Four electrons on a sphere around a monopole

Four electrons move on a continuous sphere of radius R = 1 bohr, pierced evenly by three flux quanta (all Landau levels, no Zeeman term). In units of R and ħ²/mR², and with kinetic momenta π, H = Σ½πᵢ² + ΣV over six pairs, with V = 1/r along the chord r. E is the lowest level with S = 0, L = 0.

Bounds are rounded outwards (lower ones down, upper ones up). Gaps come from the printed numbers.

Shells l = 3/2, 5/2, 7/2, 9/2, … have energies 0.75, 3.25, 6.75, 11.25, … This symmetry first occurs in the configuration (3/2)⁴, and has 1, 1, 4, 1, 1, 3, 2, … multiplets at kinetic energies 3, 5.5, 8, 9, 10.5, 11.5, 13, … So r ≤ 2 gives E ≥ 3 + 6 × 0.5 = 6.

In Legendre polynomials 1/r = ΣPₖ and r = 4/3 − (4/5)P₁ − (4/21)P₂ − (4/45)P₃ − … By exchange symmetry and angular momentum J, that state and the first of some other symmetries have these numbers of pairs.
pair | J | ⟨1/r⟩ = ⟨P₀⟩ + ⟨P₁⟩ + … | ⟨r⟩ | S = 0, L = 0 | S = 2, L = 0 | S = 1, L = 1 | S = 1, L = 2
(3/2)², antisymmetric | 0 | 1 − 3/5 + 1/5 − 1/35 = 4/7 | 16/9 | 5/2 | 1 | 1/2 | 1
(3/2)², antisymmetric | 2 | 1 − 3/25 − 3/25 − 1/175 = 132/175 | 2288/1575 | 1/2 | 5 | 7/2 | 3
(3/2)², symmetric | 1 | 1 − 11/25 + 1/25 + 3/175 = 108/175 | 176/105 | 9/10 | 0 | 13/10 | 3/5
(3/2)², symmetric | 3 | 1 + 9/25 + 1/25 + 1/1225 = 1716/1225 | 2288/2205 | 21/10 | 0 | 7/10 | 7/5
For S = 0, L = 0, first order is 3 + 1 × (1.4286 + 0.3771 + 0.5554 + 2.9417), so E ≤ 8.303. Bazley's V ≥ Π(ΠV⁻¹Π)⁻¹Π, with Π projecting on this configuration, puts 1/⟨r⟩ for ⟨1/r⟩, giving 3 + 1 × (1.4063 + 0.3442 + 0.5369 + 2.0238) ≈ 7.311, but the untouched levels start at 5.5, so only that much is proved.

Projecting V + c on all products under a kinetic cut leaves the others above cut − 6c. For example 1/(V + 2.5) ≈ 0.297 − 0.0594P₁ − 0.0398P₂ − 0.0288P₃ − … Against Rayleigh–Ritz there, relative to the Coulomb shift 4.99:
cut | multiplets | c | lower | upper | gap | time
8 | 2 | 0 | 7.556 | 8.150 | 12% | 30 ms
13 | 11 | 0.8 | 7.805 | 8.012 | 4.1% | 0.15 s
17.5 | 25 | 1.5 | 7.847 | 7.995 | 3.0% | 0.33 s
23.5 | 52 | 2.5 | 7.874 | 7.986 | 2.2% | 2.0 s
At the last cut c = 0 would give 7.825. Altogether 7.874 ≤ E ≤ 7.986. In the trial state's main configurations, the projected (and trial) state has weight 0.959 (0.939) in (3/2)⁴, 0.026 (0.039) in (3/2)³(5/2), 0.009 (0.013) in (3/2)²(5/2)², 0.002 (0.004) in (3/2)²(5/2)(7/2) and 0.002 (0.004) in (3/2)³(7/2), and its pairs average P₁ ≈ −0.214 (−0.215), P₂ ≈ 0.043 (0.032) and P₃ ≈ −0.022 (−0.027).

The same method encloses those other symmetries' lowest levels.
symmetry | first in | first order | lowest level | against E
S = 2, L = 0 | (3/2)⁴ | 3 + 1 × (0.5714 + 3.7714) ≈ 7.343 | [7.3032, 7.3098] | 0.5642 to 0.6828 below
S = 1, L = 1 | (3/2)⁴ | 3 + 1 × (0.2857 + 2.6400 + 0.8023 + 0.9806) ≈ 7.709 | [7.502, 7.555] | 0.319 to 0.484 below
S = 1, L = 2 | (3/2)⁴ | 3 + 1 × (0.5714 + 2.2629 + 0.3703 + 1.9611) ≈ 8.166 | [7.798, 7.898] | order undecided